Gap of a valence-bond solid of spins 3/2, 1 and 2

An infinite chain repeats the sites A, B, C, D, E, of spins 3/2, 1, 1, 3/2, 2. H = Σhᵢ has P(5/2) on AB, P(2) on BC, P(5/2) on CD, P(5/2) + 2P(7/2) on DE and P(5/2) + 2P(7/2) on EA, where P(J) projects two neighbours on total spin J. Bound the bulk gap Δ.

All bounds are rounded outwards (lower ones down, upper ones up). The percentage width comes from the printed bounds, as does the percentage after “at least”, which is rounded down.

The ground state Ω has n = 1, 1, 1, 2, 2 spin-½ singlets on AB, BC, CD, DE, EA, which caps J at 3/2, 1, 3/2, 3/2, 3/2, and is unique by the AKLT argument. With x = Sᵢ·Sᵢ₊₁:
AB, CD: J = 1/2, 3/2, 5/2 has x = −5/2, −1, 3/2, so h = (2x + 5)(x + 1)/20
BC: J = 0, 1, 2 has x = −2, −1, 1, so h = (x + 2)(x + 1)/6
DE, EA: J = 1/2, 3/2, 5/2, 7/2 has x = −9/2, −3, −1/2, 3, so h = −(2x + 9)(x + 3)(5x − 29)/630

Upper bounds. The single mode ΣuᵢSᵢᶻΩ is orthogonal to Ω. Sᵢᶻ raises a bond's total spin J by at most 1, so the bond costs K|uᵢ − uᵢ₊₁|², with K the product of the top J's probability, the mean squared matrix element and the first penalty. Correlations are ⟨SᵢᶻSⱼᶻ⟩ = (Sᵢ+1)(Sⱼ+1)/3 times −n/(n+2) for each bond between.
bond | J: probability | squared element | K | −n/(n+2)
AB | 1/2: 4/9, 3/2: 5/9 | 3/2 → 5/2: 3/10 | 1/6 | −1/3
BC | 0: 1/3, 1: 2/3 | 1 → 2: 5/18 | 5/27 | −1/3
CD | 1/2: 4/9, 3/2: 5/9 | 3/2 → 5/2: 3/10 | 1/6 | −1/3
DE | 1/2: 1/2, 3/2: 1/2 | 3/2 → 5/2: 7/10 | 7/20 | −1/2
EA | 1/2: 1/2, 3/2: 1/2 | 3/2 → 5/2: 7/10 | 7/20 | −1/2
For uᵢ = (−1)ⁱ a cell has energy 658/135 and squared norm 2029/107, so Δ ≤ 0.258. Optimizing a plane wave that alters Ω's matrix-product tensors on 1, 2, 3, 4 sites (17, 57, 180, 614 parameters, 1 s) gives Δ ≤ 0.256, 0.2276, 0.22641, 0.22629 at a phase per cell of π. On 3 sites, waves with Sᶻ = 0, 1, 2 give 0.22641, 0.22641, 0.583.

On three sites the penalized spins of the two bonds overlap by 6j symbols. The lowest sectors of h₁ + h₂ with several states in which both bonds can be penalized:
sites | total spin | bond spins | overlaps | least nonzero level
ABC | 3/2 | 5/2 × 2 | [[√5/10]] | 20E² − 40E + 19 = 0, E = (10 − √5)/10
ABC | 5/2 | 5/2 × 2 | [[√30/10]] | 10E² − 20E + 7 = 0, E = (10 − √30)/10
CDE | 3/2 | 5/2 × 5/2 | [[3/10]] | 7/10
CDE | 5/2 | 5/2 × 5/2,7/2 | [[6√14/35,1/√35]] | 175E³ − 700E² + 793E − 196 = 0, E = 0.3411
CDE | 7/2 | 5/2 × 5/2,7/2 | [[3√105/35,2√70/35]] | 35E² − 140E + 132 = 0, E = (70 − 2√70)/35
DEA | 1 | 5/2 × 5/2 | [[3/10]] | 7/10
DEA | 2 | 5/2,7/2 × 5/2,7/2 | [[47/70,4√3/35], [4√3/35,1/35]] | (350E² − 795E + 196)(350E² − 1305E + 1176) = 0, E = 0.2814
DEA | 3 | 5/2,7/2 × 5/2,7/2 | [[23/35,6√10/35], [6√10/35,1/7]] | 8/7
BCD has the same least levels as ABC.
EAB has the same least levels as CDE.
Over all sectors, listed or not, the nonzero levels are at least 0.4522 on ABC and BCD; 0.3411 on CDE and EAB; 0.2814 on DEA. As H² ≥ Σ(hᵢ + hᵢ₊₁)² − Σhᵢ², and h² is at most its largest weight times h, H² ≥ γH holds with γ, set by DE, equal to 0.3411 + 0.2814 − 2, which is not positive.

Lower bounds. Let εₘ be the least nonzero level of m consecutive terms with open ends. Terms more than 1 apart commute, so their products are ≥ 0, and ‖h‖ ≤ 2. Squaring the block and adding its translates, as Knabe did, then gives Δ ≥ (mεₘ − 2)/(m − 1), which no length below makes positive. Gosset and Mozgunov's weights j(m + 1 − j) on the terms give (28/27)(ε₆ − 3/14) at m = 6. More flexibly, a semidefinite program makes Σᵢⱼhᵢhⱼ/(m − |i − j|) − γΣhᵢ/m + Y⊗1 − 1⊗Y ≥ 0 on the block, where Y acts on the excited states of m − 1 terms, within each total spin. Over all translates Y cancels and only distant products are missing, so H² ≥ γH and Δ ≥ γ.
m | largest matrix | εₘ ≥ | its total spin and sites | Gosset–Mozgunov | unknowns in Y | γ | seconds
2 | 4 | 0.2814 | 2, DEA | none | 7 | fails (≈ −0.28) | 0.04
3 | 10 | 0.2676 | 2, CDEA | none | 67 | 0.164 | 0.2
4 | 27 | 0.2417 | 2, CDEAB | none | 602 | 0.2217 | 0.6
5 | 101 | 0.2459 | 1, BCDEAB | none | 5836 | 0.22551 | 38
6 | 357 | 0.2427 | 5/2, ABCDEAB | 0.0294 | – | not run | 0.9

What mattered at m = 4. Each version of that inequality is limited by a worst block state (uncertified), whose products at distance 0, 1, … add up to about the best γ, in units of its energy. With Y = 0 it has 14, 36, 36, 14% of its energy on successive terms, whereas Y forces equal shares, on average over where the block starts.
version | % of its energy in the leading parts of h | products by distance | γ
Y = 0 | DE(5/2): 35.6, EA(5/2): 35.6, AB(5/2): 13.9, CD(5/2): 13.9, the rest: 1.0 | 1.0098, −1.0985, 0.1275, 0.0014 | 0.0400
no products beyond distance 1 | DE(5/2): 30, EA(5/2): 30, AB(5/2): 15, CD(5/2): 15, the rest: 10 | 1.0170, −1.0157 | 0.00134
full | DE(5/2): 30.5, EA(5/2): 30.5, AB(5/2): 15.0, CD(5/2): 15.0, the rest: 9.0 | 1.007, −0.887, 0.099, 0.002 | 0.2217

So 0.22551 ≤ Δ ≤ 0.22629, a width of 0.34% of the upper bound. The bound from the best explicit u above is too high by at least 14%.